The π population of C1 in divinylborane from energy bounds alone

Divinylborane, C₄H₇B, is the planar all-trans zigzag CH₂–CH–BH–CH–CH₂, numbered 1 to 5 in that order. Its chain bonds lie in the yz plane at ±30° to +y, with the even atoms towards +z, and all its angles are 120°. Its bonds, and their symmetric copies, are C1–C2 = 1.35, C2–B3 = 1.55, C–H = 1.09 and B–H = 1.19 Å. Ĥ is the Coulomb Hamiltonian of 4 π electrons (32 more are frozen) in 5 orbitals: π₁² π₂² of Hartree–Fock (RHF) in cc-pVDZ, and the 3 virtual π combinations closest to the STO-3G space. Its rounded integrals define a finite-basis problem, not the continuum one. Energies are in mEh, with totals counted from E(RHF) = −180.202 Eh. The Fock levels are π₁ −396 (25% each on C2 and C4), π₂ −359, π₃ 155 (48% on B3), π₄ 296 (26% each on C2 and C4) and π₅ 423 (41% on B3). Percentages are uncertified weights of orbitals on atoms and, below, of vectors in excitations i → a of the RHF determinant (only the largest are listed).

ψ is the lowest of 28 ¹A₁ states (in C₂v), and A is the π population of C1, the number of electrons in its atomic orbital, averaged over its C₂v images. Operators are projected on these states. Atomic orbitals are the valence STO-3G functions, projected on the active orbitals and Löwdin-orthogonalized. Enclose ⟨A⟩ in ψ from the concavity of the lowest energy of Ĥ + λA, using a sharp floor under the second level and these trial states, found anew at each λ in fixed orbitals: Ritz vectors in the Hartree–Fock determinant's Krylov spaces. Bounds are rounded outwards. Widths are taken from the printed bounds; other table entries, intermediate steps and diagnostics use unrounded values.

As exceptions, the worked example's bounds on ⟨A⟩, its δ, each λ* and ratios quoted in the text come from the printed numbers. The Ritz bound U is rounded up, and Temple's L down.

Shell by shell, RHF gives 2×0.1961 (π₁) + 2×0.2549 (π₂) ≈ 0.902. A's spectrum lies between A₋ = 0 and A₊ = 2. With ψ as a trial state, the lowest ¹A₁ level of Ĥ + λ(A − 0.9) obeys E₀(λ) ≤ E₀(0) + λ(⟨A⟩ − 0.9). So ⟨A⟩ is enclosed by a Ritz bound U ≥ E₀(0) and Temple's L = E − σ²/(β − E) ≤ E₀(±λ), where E and σ are a trial state's mean energy and spread. β is the second level (at λ = 0, 58% π₁ → π₃) rounded down, and is proved by an untimed Cholesky factorization after lifting the lowest state. λ is in mEh.

Krylov 4 (4 functions) has U = −49.065. At λ = 20, L = −48.7304 − 9.6395²/(298 + 48.7304) ≈ −48.999, so ⟨A⟩ ≥ 0.9 + (−48.999 + 49.065)/20 ≈ 0.903. At λ = −20, L = −49.6674 − 11.102²/(297 + 49.6674) ≈ −50.023, so ⟨A⟩ ≤ 0.9 + (−49.065 + 50.023)/20 ≈ 0.948.
λ | E | σ | β | L | ⟨A⟩
−100 | −54.713 | 13.8 | 294 | −55.261 | ≤ 0.962
−50 | −51.067 | 12.1 | 296 | −51.492 | ≤ 0.949
−20 | −49.667 | 11.1 | 297 | −50.023 | ≤ 0.948
−10 | −49.333 | 10.7 | 297 | −49.667 | ≤ 0.961
−5 | −49.191 | 10.6 | 297 | −49.514 | ≤ 0.990
0 | −49.066 | 10.4 | 297 | −49.377 | –
5 | −48.957 | 10.2 | 297 | −49.258 | ≥ 0.861
10 | −48.865 | 10.0 | 298 | −49.154 | ≥ 0.891
20 | −48.730 | 9.64 | 298 | −48.999 | ≥ 0.903
50 | −48.729 | 8.54 | 297 | −48.941 | ≥ 0.902
100 | −50.074 | 7.01 | 296 | −50.216 | ≥ 0.888

Summed over excited states, the uncertified curvature −E₀″(0) is χ = 2×0.124²/347 (58% π₁ → π₃) + 2×0.212²/407 (30% π₁ → π₃) + 2×0.278²/504 (54% π₂ → π₄) + 2×0.116²/639 (36% π₂² → π₃²) + … ≈ 0.000667. If the uncertainty δ = U − L(0) = 0.312 and χ stayed constant, ±λ would give a width of 2δ/λ + χλ, which is least, 0.041, at λ* = √(0.624/0.000667) ≈ 31. Of the actual 0.045, rounding aside, about 45% comes from the errors of L, 30% from curvature and the rest from the error of U. Upper bounds E cannot replace L: doing so at λ = ±1 would claim [0.92310, 0.92377], and miss the true 0.92432.

For each trial space, trying round λ in a range set by λ*, the excitation gap and A's spread, and with the width in units of 0.0222, the distance from RHF's 0.9021 to the uncertified true 0.9243:
trial | dimension | ms each | δ | λ* | best λ tried | lower | upper | width
RHF | 1 | <0.1 | 120 | 600 | ±200 | 0.1 | 1.8 | 77
Krylov 2 | 2 | 0.1 | 11 | 180 | ±200 | 0.79 | 1.07 | 13
Krylov 4 | 4 | 0.2 | 0.31 | 31 | ±20 | 0.903 | 0.948 | 2.0
Krylov 6 | 6 | 0.3 | 0.010 | 5.5 | ±5 | 0.9206 | 0.9282 | 0.34
Krylov 8 | 8 | 0.4 | 0.00022 | 0.81 | ±1 | 0.9237 | 0.9249 | 0.054

From Krylov 4 to Krylov 8, δ shrinks 1400-fold and the width 38-fold. The RHF value, 0.90212, is first excluded by Krylov 4, and Krylov 8 proves that correlation in this space raises ⟨A⟩ by 0.0215 to 0.0228. Of the uncertified shift, 0.0222, changes of occupation (chiefly π₁ −0.063, π₂ −0.072, π₃ +0.052, π₄ +0.062 and π₅ +0.021) supply −0.0021. The other 0.0243 is off-diagonal, A_pq times the density matrix, with its largest terms from π₁–π₃ (2×0.210×0.0274 ≈ 0.012), π₃–π₅ (2×0.133×0.0314 ≈ 0.0084) and π₂–π₄ (2×0.250×0.00858 ≈ 0.0043).

Varying C2–B3, with new orbitals but λ kept near its best value above, Krylov 8 gives:
C2–B3 | RHF value | β − U | δ | λ | lower | upper
1.40 Å | 0.857 | 326 | 0.00032 | ±1 | 0.8873 | 0.8886
1.55 Å | 0.902 | 346 | 0.00022 | ±1 | 0.9237 | 0.9249
1.70 Å | 0.938 | 359 | 0.00012 | ±0.5 | 0.95247 | 0.95329
1.90 Å | 0.973 | 362 | 3.7×10⁻⁵ | ±0.5 | 0.97983 | 0.98032

So ⟨A⟩ rises at each step from 1.40 Å to 1.90 Å.